Local energies of the spin-(1, ½) XXZ bond-alternating chain

Each cell n ∈ ℤ has spins aₙ and bₙ of lengths 1 and ½ (ħ = 1), and

H = Σₙ [aˣₙbˣₙ + aʸₙbʸₙ − 0.5 aᶻₙbᶻₙ + 0.5 (bˣₙaˣₙ₊₁ + bʸₙaʸₙ₊₁) − 0.25 bᶻₙaᶻₙ₊₁].

Bound the ground-state energy per cell, e, by Barta's inequality with Jastrow functions.

Bounds are rounded outwards (lower ones down, upper ones and ⟨H⟩ up). Gaps come from the printed bounds.

Turning every aₙ by π about z leaves no positive off-diagonal element. The ground state is then nonnegative, so for any ψ > 0, e is an average of the local energy Hψ/ψ per cell over configurations, and at least its minimum. For spins of length s and z component m, put ψ = φ Π √binomial(2s, s + m). A step from m to m ± 1 then contributes s ∓ m in place of a square root. A pattern lists the sites in the order a₁, b₁, a₂, … and repeats. In patterns, +, 0 and − are m = 1, 0 and −1.

For φ = 1 the local energy is −0.375 on +↑, −1.125 on +↓, −0.75 on 0↑, −0.5625 on +↑0↑, −0.9375 on +↓0↓ and −0.875 on +↓−↑, and a search of all patterns finds nothing lower than −1.125.

For φ = Πₙ u^((aᶻₙ)²), lowering aᶻₙ and raising bᶻₙ multiplies φ by u^(−2aᶻₙ + 1); lowering bᶻₙ and raising aᶻₙ₊₁, by u^(2aᶻₙ₊₁ + 1) (with the values before the move).

pattern | local energy | at u = 6/5
+↑ | −0.375 | −0.3750
+↓ | 0.375 − 1.5u⁻¹ | −0.8750
0↑ | −0.75u | −0.9000
+↑+↓ | −0.75u⁻¹ | −0.6250
+↓0↓ | 0.1875 − 0.75u⁻¹ − 0.375u | −0.8875

Each piece of the local energy depends on at most two consecutive spins, so a configuration is a path through overlapping words, and the lowest is a cycle. The table shows a few, including the lowest from a search of them all, the pattern 0↑, so e ≥ −0.9.

A matrix-product state of bond dimension 32 gives e ≤ −0.8007. Each row below optimizes one factor for every product of z components of its type and of even degree. Distances count places in the order above. The factors printed above were simplified, so a row of the same type can do better. A gap is the distance to −0.8007 as a fraction of |e| ≈ 0.8007.

products | factors | e ≥ | gap | some lowest patterns | ⟨H⟩ in ψ | time
one site | 1 | −0.890 | 11% | 0↑, −↑ | −0.739 | 0.01 s
pairs, distance ≤ 1 | 3 | −0.853 | 6.5% | +↑−↓, +↓−↑, 0↑0↓ | −0.774 | 0.01 s
pairs, distance ≤ 2 | 5 | −0.835 | 4.3% | +↑−↓, +↓−↑, 0↑0↓ | −0.774 | 0.01 s
pairs, distance ≤ 3 | 7 | −0.820 | 2.4% | 0↑0↓, 0↑0↑0↓0↓, +↑−↓+↓+↓−↑ | −0.787 | 0.04 s
pairs, distance ≤ 4 | 9 | −0.815 | 1.8% | 0↑0↓, +↑−↑−↓, +↑−↓0↑ | −0.7908 | 0.2 s
degree ≤ 4, distance ≤ 2 | 9 | −0.835 | 4.3% | +↑−↓, +↓0↓, +↓−↑ | −0.772 | 0.06 s
degree ≤ 4, distance ≤ 3 | 19 | −0.819 | 2.3% | 0↑0↓, +↑−↓−↑, +↑+↑−↓−↓ | −0.789 | 0.2 s

So local energies and that state give −0.815 ≤ e ≤ −0.8007. The lower bound comes from the optimized factors of the row “pairs, distance ≤ 4”, by a separate certificate that is not printed. For comparison, locally translation-invariant density matrices on seven spins give e ≥ −0.8093 (1 s), a gap of 0.0086, which is 1.7 times narrower than the 0.0143 of local energies. Altogether, with those density matrices, −0.8093 ≤ e ≤ −0.8007.